Ground-space overlaps and the gap of an anisotropic spin-½ ladder with an exact ground state

On an infinite chain with the rung singlet |s⟩ and the rung triplets |+⟩, |0⟩, |−⟩, Ω has amplitudes ⋯A(s₁)A(s₂)⋯, where
A(s) = [[5,0], [0,5]]
A(+) = [[0,18], [0,0]]
A(0) = [[2,0], [0,−2]]
A(−) = [[0,0], [−1,0]]
In H = Σhᵢ, each h projects 2 adjacent sites on the kernel of their density matrix in Ω. Bound the bulk gap Δ.

All bounds are rounded outwards (lower ones down, upper ones up). Percentages come from the printed bounds.

The entries of A(s₁)A(s₂) give the 2-site states that occur in Ω:
(1,1): 25|ss⟩ + 10|s0⟩ − 18|+−⟩ + 10|0s⟩ + 4|00⟩
(1,2): 90|s+⟩ + 90|+s⟩ − 36|+0⟩ + 36|0+⟩
(2,1): −5|s−⟩ + 2|0−⟩ − 5|−s⟩ − 2|−0⟩
(2,2): 25|ss⟩ − 10|s0⟩ − 10|0s⟩ + 4|00⟩ − 18|−+⟩
They span 4 of 16 dimensions. Products of length 1 span all 2×2 matrices and 2 sites have exactly 4 zero-energy states. So on any longer stretch those differ only by their end indices, and Ω is the infinite chain's only one.

Lower bounds. Let εₘ be the least nonzero level of m consecutive terms with open ends. Terms more than 1 apart commute, so their products are ≥ 0, and ‖h‖ ≤ 1. Squaring the block and adding its translates, as Knabe did, then gives Δ ≥ (mεₘ − 1)/(m − 1). Gosset and Mozgunov's weights j(m + 1 − j) on the terms give (35/32)(ε₅ − 1/7) at m = 5. A semidefinite program also finds a γ for which H² − γH splits into positive m-term pieces and positive distant products, so Δ ≥ γ.
m | largest matrix | εₘ ≥ | Knabe | Gosset–Mozgunov | unknowns in the program | γ | seconds
2 | 20 | 0.6109 | 0.2218 | 0.2218 | 24 | 0.2468 | 0.05
3 | 70 | 0.4600 | 0.19 | 2/9 | 425 | 0.2516 | 0.3
4 | 252 | 0.3884 | 0.184 | 0.224 | – | not run | 0.08
5 | 924 | 0.3489 | 0.186 | 0.225 | – | not run | 2

The transfer map E(X) = ΣA(s)XA(s)ᵀ is [[29,324], [1,29]] on X₁₁,X₂₂ and 21 on X₁₂ (likewise transposed). From (x − 11)(x − 21)²(x − 47) = 0 its top eigenvalue is λ = 47, with left eigenvector L = diag(1, 18) and right R = diag(18, 1). The next in modulus is 21, so the correlation length is 1.24.

Inner products of n-site ground states are entries of Eⁿ, here block by block:
E²: [[1165,18792], [58,1165]]; 441
They fix δ = ‖G_XY G_YZ − G_XYZ‖, where G projects on the zero-energy states of adjacent stretches X, Y, Z. Following Fannes, Nachtergaele and Werner, cover the chain by blocks XY of m terms, s = |X| = |Z| sites apart. Each is at least εₘ(1 − G), and those projectors add up to an operator with gap at least 1 − 2δ. Averaging over the s placements gives Δ ≥ (s/m)εₘ(1 − 2δ):
2+1+2 sites: δ ≤ 0.44, Δ ≥ (2/2)·0.6109·0.12 ≥ 0.0733
2+2+2 sites: δ ≤ 0.196, Δ ≥ (2/3)·0.4600·0.608 ≥ 0.186
3+2+3 sites: δ ≤ 0.2, Δ ≥ (3/4)·0.3884·0.6 ≥ 0.174
3+3+3 sites: δ ≤ 0.089, Δ ≥ (3/5)·0.3489·0.822 ≥ 0.172
Nachtergaele's martingale method instead sorts an excitation by the leftmost site Z at which it leaves the ground space. If YZ has n sites and m terms, X is infinite and δ√n < 1, then Δ ≥ εₘ(1 − δ√n)²/m:
∞+2+1 sites: δ ≤ 0.183, δ√3 ≤ 0.317, Δ ≥ 0.6109·0.683²/2 ≥ 0.142
∞+3+1 sites: δ ≤ 0.0816, δ√4 ≤ 0.164, Δ ≥ 0.4600·0.836²/3 ≥ 0.107
∞+4+1 sites: δ ≤ 0.0365, δ√5 ≤ 0.082, Δ ≥ 0.3884·0.918²/4 ≥ 0.0818
∞+5+1 sites: δ ≤ 0.0163, δ√6 ≤ 0.04, Δ ≥ 0.3489·0.96²/5 ≥ 0.0643

One site has density matrix [[25,0,0,0], [0,9,0,0], [0,0,4,0], [0,0,0,9]]/47. A single mode Σₓe^(ikx)(Oₓ − ⟨O⟩)Ω is orthogonal to Ω, so Δ is at most its energy f/S, where f and S are the Fourier sums over all x of ⟨O₀†HOₓ⟩ and of the connected Cₓ = ⟨O₀†Oₓ⟩. Cₓ and S come from unrounded values. The 9 best distinct bounds from Sᶻ and the |s⟩⟨t|, with k the best multiple of π/2 or π/3 for each O:
O | ⟨O⟩ | C₀, C₁, C₂ | f | k | S | Δ ≤
Sᶻ | 0 | 18/47, −324/2209, −0.0343 | 0.4344 − 0.4344 cos k | π/3 | 522/1813 | 0.755
|s⟩⟨s| | 25/47 | 550/2209, 0, 0 | 0.423 − 0.0752 cos k | 0 | 550/2209 | 1.40
|s⟩⟨+| | 0 | 9/47, 225/2209, 0.0455 | 0.152 + 0.0542 cos k | 0 | 342/611 | 0.369
|s⟩⟨0| | 0 | 4/47, 100/2209, 0.0106 | 0.0676 + 0.0442 cos k | 0 | 86/423 | 0.550
|+⟩⟨s| | 0 | 25/47, 225/2209, 0.0455 | 0.7475 − 0.008919 cos k | 0 | 550/611 | 0.821
|+⟩⟨+| | 9/47 | 342/2209, −81/2209, −0.00858 | 0.217 − (261/2209) cos k | π/3 | 0.131 | 1.21
|+⟩⟨0| | 0 | 4/47, −36/2209, −0.00728 | 0.1196 − 0.07463 cos k | π/3 | 0.08280 | 0.994
|+⟩⟨−| | 0 | 9/47, 0, 0 | 0.321 − 0.0620 cos k | 0 | 9/47 | 1.36
|0⟩⟨s| | 0 | 25/47, 100/2209, 0.0106 | 0.878 − 0.0395 cos k | 0 | 275/423 | 1.29
Optimizing a plane wave of one tensor that replaces the A's on 1, 2, 3, 4 sites (12, 48, 192, 768 parameters, 5 s) gives Δ ≤ 0.2551, 0.2550, 0.2550, 0.2550 at k = 0.

So 0.2516 ≤ Δ ≤ 0.2550, a width of 1.3% of the upper bound. Overlapping blocks reach 73% of the upper bound, and the martingale method 56%.